Density-matrix bounds for HAsN as the As–N bond stretches, (5e, 5o)

The model geometry is Cs, with these bond lengths in Å: As–N 1.70; As–H 1.55. Angle: H–As–N 96°. From there As–N is set to r = 1.4, 1.7, 2, 2.5, 2.9, 3.4 and 4.3 Å, the pieces moving rigidly. At each point H is the Coulomb Hamiltonian of 5 electrons in the 5 natural orbitals of a ²A′ CASSCF/cc-pVDZ solution, with 18 inner orbitals (14 a′, 4 a″) kept full. This finite model is defined by its integrals in double precision, and its lower bounds say nothing about the continuum.

Orbitals at 1.7 Å (Cs labels; main atomic weights):
1 (a′): σ(As–N); N 2p 60%, As 4p 33%
2 (a″): π(As–N); N 2p 54%, As 4p 45%
3 (a′): N 2p
4 (a″): π*(As–N); As 4p 53%, N 2p 46%
5 (a′): σ*(As–N); As 4p 47%, N 2p 25%

E(r) is H's lowest doublet eigenvalue, in millihartree (mEh) from −2289.097 hartree. The correlation energy will mean its depth below Φ, the high-spin determinant of these orbitals with most weight in that state. How do the lower bounds hold up along this path, and what do they prove about its shape?

Energy bounds are rounded outwards (lower ones down, upper ones up). The gaps and percentages that follow come from the printed numbers, and are rounded up where marked ≤.

⟨H⟩ is linear in the one- and two-electron density matrices (the moments), so its minimum under conditions that every state obeys is a lower bound, here certified in interval arithmetic. The minimizing moments are called the optimum. With annihilators a, occupations n = a†a and their total N, ⟨B†B⟩ ≥ 0 for any linear combination B of monomials aa (D), a†a† (Q) or a†a (G). For aaa (T1) or a†aa (T2), the three-electron terms cancel in ⟨B†B + BB†⟩ ≥ 0. With S_z = S = 1/2, the sum rules are ⟨X(N↑ − 3)⟩ = ⟨X(N↓ − 2)⟩ = ⟨XS₊⟩ = 0 for X = 1 or a†a.

Full CI gives the trial state Ψ (²A′), which is numerically exact, so the gaps below are the lower bounds' own slack.
r | natural occupations | weight of Φ | correlation energy | E ≤
1.4 Å | 1.98 1.94 1.00 0.06 0.02 | 0.96 | 54.1 | 53.999
1.7 Å | 1.96 1.85 1.00 0.15 0.04 | 0.90 | 81.9 | −81.760
2 Å | 1.92 1.68 1.00 0.32 0.08 | 0.77 | 123 | −72.408
2.5 Å | 1.68 1.29 1.00 0.71 0.32 | 0.44 | 220 | −33.220
2.9 Å | 1.41 1.12 1.00 0.88 0.59 | 0.27 | 304 | −23.474
3.4 Å | 1.20 1.04 1.00 0.96 0.80 | 0.18 | 384 | −21.040
4.3 Å | 1.06 1.01 1.00 0.99 0.94 | 0.14 | 466 | −20.259
At 2.5 Å, 2.9 Å, 3.4 Å and 4.3 Å, Φ is a poor reference. It may lie well above the Hartree–Fock determinant, which would make the relative gaps there look smaller.

Lower bounds, with each gap as a share of the correlation energy:
r | DQ | DQG | DQG+T1 | DQG+T1+T2
1.4 Å | −55.0 (201%) | 52.633 (2.5%) | 53.500 (0.92%) | 53.968 (0.057%)
1.7 Å | −253.8 (210%) | −84.98 (3.9%) | −82.979 (1.5%) | −81.970 (0.26%)
2 Å | −341 (218%) | −78.95 (5.3%) | −74.56 (1.7%) | −72.979 (0.46%)
2.5 Å | −462 (195%) | −39.01 (2.6%) | −34.464 (0.57%) | −33.591 (0.17%)
2.9 Å | −535 (168%) | −26.98 (1.2%) | −23.710 (0.078%) | −23.559 (0.028%)
3.4 Å | −596 (150%) | −22.061 (0.27%) | −21.061 (0.0055%) | −21.046 (0.0016%)
4.3 Å | −662 (138%) | −20.334 (0.016%) | −20.260 (≤ 0.00022%) | −20.260 (≤ 0.00022%)
mean seconds | 0.08 | 0.1 | 0.2 | 0.9

Next is the DQG optimum, uncertified. An eigenvalue is the least value of a condition's mean square over B with coefficients of norm 1 (– if above −10⁻⁵).
r | DQG gap | largest difference from Ψ's occupations | T1 eigenvalue | T2 eigenvalue | gap closed by T1
1.4 Å | 1.366 | 0.0037 | −0.0024 | −0.0034 | 63%
1.7 Å | 3.22 | 0.012 | −0.0052 | −0.0075 | 62%
2 Å | 6.542 | 0.012 | −0.013 | −0.020 | 67%
2.5 Å | 5.79 | 0.041 | −0.027 | −0.039 | 79%
2.9 Å | 3.506 | 0.044 | −0.045 | −0.071 | 93%
3.4 Å | 1.021 | 0.034 | −0.041 | −0.061 | 98%
4.3 Å | 0.075 | 0.010 | −0.052 | −0.092 | 99%

At 1.7 Å, Ψ has the leading weights |22100⟩ 0.899, |20120⟩ 0.053, |21110⟩ 0.021 (digits are occupations of that point's natural orbitals, in order). The DQG optimum violates T2, for example on orbitals 1 [σ(As–N)], 3 [N 2p] and 5 [σ*(As–N)]. Take B₁ = a†₃↓a₅↓a₅↑ and B₂ = a†₃↑a₅↑a₁↑ (braces are anticommutators).
rounded mean of | Ψ | DQG
{B₁†, B₁} = (1−n₃↓)n₅↑n₅↓ + n₃↓(1−n₅↑)(1−n₅↓) = n₃↓ − n₃↓n₅↑ − n₃↓n₅↓ + n₅↑n₅↓ | 0.0227 | 0.0230
{B₂†, B₂} = n₁↑(1−n₃↑)n₅↑ + (1−n₁↑)n₃↑(1−n₅↑) | 0.0026 | 0.0009
{B₁†, B₂} = −[n₅↑ + (1−n₅↑)]a†₃↑a†₅↓a₃↓a₁↑ = −a†₃↑a†₅↓a₃↓a₁↑ | 0.0070 | 0.0090
In the last column the cross term's size exceeds the Cauchy–Schwarz limit √(0.0230×0.0009) = 0.0045. For B = B₁ − 2B₂, ⟨B†B + BB†⟩ = 0.0230 + 4×0.0009 − 4×0.0090 = −0.0094, against 0.0051 in Ψ. Alone, this 2×2 block gives E ≥ −84.86, closing 3.7% of the gap.

That optimum also violates T1, for example on orbitals 1 [σ(As–N)], 3 [N 2p] and 5 [σ*(As–N)]. Take B₁ = a₃↓a₁↓a₁↑ and B₂ = a₅↓a₃↑a₁↓.
rounded mean of | Ψ | DQG
{B₁†, B₁} = n₁↑n₁↓n₃↓ + (1−n₁↑)(1−n₁↓)(1−n₃↓) = 1 − n₁↑ − n₁↓ − n₃↓ + n₁↑n₁↓ + n₁↑n₃↓ + n₁↓n₃↓ | 0.0226 | 0.0224
{B₂†, B₂} = n₁↓n₃↑n₅↓ + (1−n₁↓)(1−n₃↑)(1−n₅↓) | 0.0027 | 0.0009
{B₁†, B₂} = −[n₁↓ + (1−n₁↓)]a†₁↑a†₃↓a₅↓a₃↑ = −a†₁↑a†₃↓a₅↓a₃↑ | 0.0070 | 0.0090
In the last column the cross term's size exceeds the Cauchy–Schwarz limit √(0.0224×0.0009) = 0.0045. For B = B₁ − 2B₂, ⟨B†B + BB†⟩ = 0.0224 + 4×0.0009 − 4×0.0090 = −0.0100, against 0.0054 in Ψ. Alone, this 2×2 block gives E ≥ −84.87, closing 3.4% of the gap.

At 2 Å, where the DQG gap is largest in mEh, Ψ has the leading weights |22100⟩ 0.771, |20120⟩ 0.104, |21110⟩ 0.069. The DQG optimum violates T2, for example on orbitals 1 [σ(As–N)], 2 [π(As–N)], 4 [π*(As–N)] and 5 [σ*(As–N)]. Take B₁ = a†₅↓a₄↓a₄↑, B₂ = a†₁↓a₄↑a₂↓ and B₃ = a†₁↓a₄↓a₂↑.
rounded mean of | Ψ | DQG
{B₁†, B₁} = n₄↑n₄↓(1−n₅↓) + (1−n₄↑)(1−n₄↓)n₅↓ = n₅↓ + n₄↑n₄↓ − n₄↑n₅↓ − n₄↓n₅↓ | 0.122 | 0.135
{B₂†, B₂} = (1−n₁↓)n₂↓n₄↑ + n₁↓(1−n₂↓)(1−n₄↑) | 0.029 | 0.026
{B₃†, B₃} = (1−n₁↓)n₂↑n₄↓ + n₁↓(1−n₂↑)(1−n₄↓) | 0.015 | 0.012
{B₁†, B₂} = −[n₄↑ + (1−n₄↑)]a†₁↓a†₄↓a₅↓a₂↓ = −a†₁↓a†₄↓a₅↓a₂↓ | −0.044 | −0.053
{B₁†, B₃} = [n₄↓ + (1−n₄↓)]a†₁↓a†₄↑a₅↓a₂↑ = a†₁↓a†₄↑a₅↓a₂↑ | 0.012 | 0.020
{B₂†, B₃} = [(1−n₁↓) + n₁↓]a†₂↓a†₄↑a₄↓a₂↑ = a†₂↓a†₄↑a₄↓a₂↑ | 0.005 | 0.010
For B = B₁ + 2B₂ − 2B₃, the last column gives ⟨B†B + BB†⟩ = 0.135 + 4×0.026 + 4×0.012 − 4×0.053 − 4×0.020 − 8×0.010 = −0.085, against 0.034 in Ψ. Alone, this 3×3 block gives E ≥ −78.39, closing 8.6% of the gap.

That optimum also violates T1, for example on orbitals 1 [σ(As–N)], 2 [π(As–N)], 4 [π*(As–N)] and 5 [σ*(As–N)]. Take B₁ = a₄↓a₄↑a₁↓, B₂ = a₅↓a₄↑a₂↓ and B₃ = a₅↓a₄↓a₂↑.
rounded mean of | Ψ | DQG
{B₁†, B₁} = n₁↓n₄↑n₄↓ + (1−n₁↓)(1−n₄↑)(1−n₄↓) = 1 − n₁↓ − n₄↑ − n₄↓ + n₁↓n₄↑ + n₁↓n₄↓ + n₄↑n₄↓ | 0.125 | 0.137
{B₂†, B₂} = n₂↓n₄↑n₅↓ + (1−n₂↓)(1−n₄↑)(1−n₅↓) | 0.028 | 0.026
{B₃†, B₃} = n₂↑n₄↓n₅↓ + (1−n₂↑)(1−n₄↓)(1−n₅↓) | 0.014 | 0.012
{B₁†, B₂} = [n₄↑ + (1−n₄↑)]a†₁↓a†₄↓a₅↓a₂↓ = a†₁↓a†₄↓a₅↓a₂↓ | 0.044 | 0.053
{B₁†, B₃} = −[n₄↓ + (1−n₄↓)]a†₁↓a†₄↑a₅↓a₂↑ = −a†₁↓a†₄↑a₅↓a₂↑ | −0.012 | −0.020
{B₂†, B₃} = [n₅↓ + (1−n₅↓)]a†₂↓a†₄↑a₄↓a₂↑ = a†₂↓a†₄↑a₄↓a₂↑ | 0.005 | 0.010
For B = B₁ − 2B₂ + 2B₃, the last column gives ⟨B†B + BB†⟩ = 0.137 + 4×0.026 + 4×0.012 − 4×0.053 − 4×0.020 − 8×0.010 = −0.083, against 0.029 in Ψ. Alone, this 3×3 block gives E ≥ −78.42, closing 8.1% of the gap.

At 4.3 Å, Ψ has the leading weights |11111⟩ 0.166, |22100⟩ 0.138, |20120⟩ 0.134. The DQG optimum violates T1, for example on orbitals 1 [σ(As–N)], 3 [N 2p] and 5 [σ*(As–N)]. Take B₁ = a₃↑a₁↓a₁↑ and B₂ = a₅↑a₃↑a₁↓.
rounded mean of | Ψ | DQG
{B₁†, B₁} = n₁↑n₁↓n₃↑ + (1−n₁↑)(1−n₁↓)(1−n₃↑) = 1 − n₁↑ − n₁↓ − n₃↑ + n₁↑n₁↓ + n₁↑n₃↑ + n₁↓n₃↑ | 0.353 | 0.434
{B₂†, B₂} = n₁↓n₃↑n₅↑ + (1−n₁↓)(1−n₃↑)(1−n₅↑) | 0.055 | 0.031
{B₁†, B₂} = [n₁↓n₃↑ − (1−n₁↓)(1−n₃↑)]a†₁↑a₅↑ = −(1 − n₁↓ − n₃↑)a†₁↑a₅↑ | −0.115 | −0.146
In the last column the cross term's size exceeds the Cauchy–Schwarz limit √(0.434×0.031) = 0.116. For B = B₁ + 3B₂, ⟨B†B + BB†⟩ = 0.434 + 9×0.031 − 6×0.146 = −0.163, against 0.158 in Ψ. Alone, this 2×2 block gains next to nothing.

One point's lower bound and another's upper bound enclose E(4.3 Å) − E(1.7 Å), which the trial energies put at 61.501.
conditions | at least | at most | width over that
DQG | −20.334 − (−81.760) = 61.426 | −20.259 − (−84.98) = 64.721 | 5.4%
DQG+T1 | −20.260 − (−81.760) = 61.5 | −20.259 − (−82.979) = 62.72 | 2.0%
DQG+T1+T2 | −20.260 − (−81.760) = 61.5 | −20.259 − (−81.970) = 61.711 | 0.34%
DQG proves that 1.7 Å is the lowest of these points in this orbital space, whereas DQ cannot rule out 2 Å, 2.5 Å, 2.9 Å, 3.4 Å or 4.3 Å.